Casimir bounds for Mn₁₄ as an open chain of 14

Sites 1, 2, 3, 4, 6, 9, 11, 12, 13, 14 are Mn³⁺ (s = 2); sites 5, 7, 8, 10 are Mn²⁺ (s = 5/2). H = Σ J Sᵢ·Sⱼ over 13 bonds (model values, cm⁻¹):
J = 6 on 1–2, 2–3, 6–7, 8–9, 12–13, 13–14
J = −4 on 3–4, 4–5, 5–6, 9–10, 10–11, 11–12
J = 3 on 7–8
Bound E₀, the lowest of its 1.3×10¹⁰ energies, by splitting H into solvable pieces.

Bounds are rounded outwards (lower ones down, upper ones up). Gaps, the slack and its shares come from the printed numbers.

If H is a sum of pieces, E₀ is at least the sum of their lowest eigenvalues. S(A) sums the spins on the sites A, so S(A)² = Σ s(s+1) + 2Σ Sᵢ·Sⱼ. Two such spins of sizes a and b, coupled to c (written a ⊗ b → c), have S(A)·S(B) = [c(c+1) − a(a+1) − b(b+1)]/2. Images are under (1 14)(2 13)(3 12)(4 11)(5 10)(6 9)(7 8).

Minimizing each bond, E₀ ≥ −4×6×2×(2 + 1) − 2×4×2×2 − 4×4×2×(5/2) − 2×6×2×(5/2 + 1) − 3×(5/2)×(5/2 + 1) = −366.25. That would need S₂·S(1,3) = −2×6 = −12, below its minimum −10.

A star is a site with some of its neighbours. A linear program shares the couplings among stars:
  6 S₂·S(1,3) ≥ −6×2×(4 + 1) = −60; likewise S₁₃·S(12,14)
  1.5 S₇·S(6,8) ≥ −1.5×(5/2)×(9/2 + 1) = −20.625; likewise S₈·S(7,9)
  −4 S₃·S₄ ≥ −4×2×2 = −16; likewise S₁₁·S₁₂
  −4 S₄·S₅ ≥ −4×2×(5/2) = −20; likewise S₁₀·S₁₁
  −4 S₅·S₆ ≥ −4×(5/2)×2 = −20; likewise S₉·S₁₀
  4.5 S₆·S₇ ≥ −4.5×2×(5/2 + 1) = −31.5; likewise S₈·S₉
Pairs in several pieces get their full J: 4.5 + 1.5 = 6 on 6–7; 2×1.5 = 3 on 7–8 (and pairs equivalent by symmetry). So E₀ ≥ −2×60 − 2×20.625 − 2×16 − 2×20 − 2×20 − 2×31.5 = −336.25.

Any state's mean energy bounds E₀ from above. A collinear state with 2, 7, 9, 10, 11, 12, 14 down satisfies every bond and gives −2×30 − 4×24 − 4×20 − 18.75 − 2×16 = −286.75. In a coupled state Sᵢ acts as gᵢS(A) (projection theorem), with g = 1 at first. Joining A to B adds the energy K times the product S(A)·S(B), where K = Σ J gᵢgⱼ over the bonds between them:
  Align S(1,3) to 4: g = 1/2.
  Align S(4,5,6) to 13/2: g = 4/13 for s = 2 and 5/13 for s = 5/2, inner bonds −2×4×5 = −40.
  Align S(7,9,10,11) to 9: g = 2/9 for s = 2 and 5/18 for s = 5/2, inner bonds −2×4×5 = −40.
  Align S(12,14) to 4: g = 1/2.
  S(1,3) with S₂, 4 ⊗ 2 → 2: product (6 − 20 − 6)/2 = −10, K = 2×6×(1/2) = 6, energy −60; g scales by (20 − 10)/6 = 5/3 and −2/3.
  S(12,14) with S₁₃, 4 ⊗ 2 → 2: product (6 − 20 − 6)/2 = −10, K = 2×6×(1/2) = 6, energy −60; g scales by (20 − 10)/6 = 5/3 and −2/3.
  S(7,9,10,11) with S₈, 9 ⊗ 5/2 → 13/2: product (48.75 − 90 − 8.75)/2 = −25, K = 3×(5/18) + 6×(2/9) = 13/6, energy −325/6; g scales by (90 − 25)/48.75 = 4/3 and −1/3.
  S(7…11) with S(12,13,14), 13/2 ⊗ 2 → 17/2: product (80.75 − 48.75 − 6)/2 = 13, K = −4×(8/27)×(5/6) = −80/81, energy −1040/81; g scales by (48.75 + 13)/80.75 = 13/17 and 4/17.
  S(1,2,3) with S(7…14), 2 ⊗ 17/2 → 13/2: product (48.75 − 6 − 80.75)/2 = −19, K = 0, energy 0; g scales by (6 − 19)/48.75 = −4/15 and 19/15.
  S(1,2,3,7…14) with S(4,5,6), 13/2 ⊗ 13/2 → 0: product (0 − 48.75 − 48.75)/2 = −48.75, K = −4×(−2/9)×(4/13) + 6×(4/13)×(494/1377) = 5584/5967, energy −6980/153.
So E₀ ≤ −2×40 − 2×60 − 325/6 − 1040/81 − 6980/153 < −312.62, with S = 0.

method | certified E₀ | relative gap to −321.92
13 bonds | ≥ −366.25 | 14%
+ 12 stars | ≥ −336.25 | 4.5%
+ mixtures of S(A)², S(B)², S(A)·S(B) on pairs, ≤ 6 connected sites, stars or bicliques (0.4 s) | ≥ −336.25 | 4.5%
SDP, ⟨O†O⟩ ≥ 0 for O linear in the spins (49 moments, <0.1 s) | ≥ −421.13 | 31%
SDP, O quadratic (2177 moments, 8 s) | ≥ −322.37 | 0.14%
collinear | ≤ −286.75 | 11%
coupled | ≤ −312.62 | 2.9%
matrix-product state (80 multiplets kept, S = 0, 3 s) | ≤ −321.92 | 0

Uncertified ⟨Sᵢ·Sⱼ⟩, averaged over images, in the matrix-product state (coupled state in brackets): −5.12 (−5.00) on 1–2, −4.78 (−5.00) on 2–3, 3.77 (3.27) on 3–4, 4.96 (5.00) on 4–5, 4.71 (5.00) on 5–6, −6.29 (−5.47) on 6–7, −6.69 (−6.94) on 7–8. The last split's slack, −321.92 + 336.25 = 14.33, divides among its pieces by how far their means in that state (from unrounded correlations) exceed their minima:
piece | mean | minimum | share with images
4.5 S₆·S₇ | −28.3 | −31.5 | 45%
1.5 S₇·S(6,8) | −19.47 | −20.625 | 16%
−4 S₅·S₆ | −18.86 | −20 | 16%
−4 S₃·S₄ | −15.07 | −16 | 13%
6 S₂·S(1,3) | −59.41 | −60 | 8%
−4 S₄·S₅ | −19.85 | −20 | 2%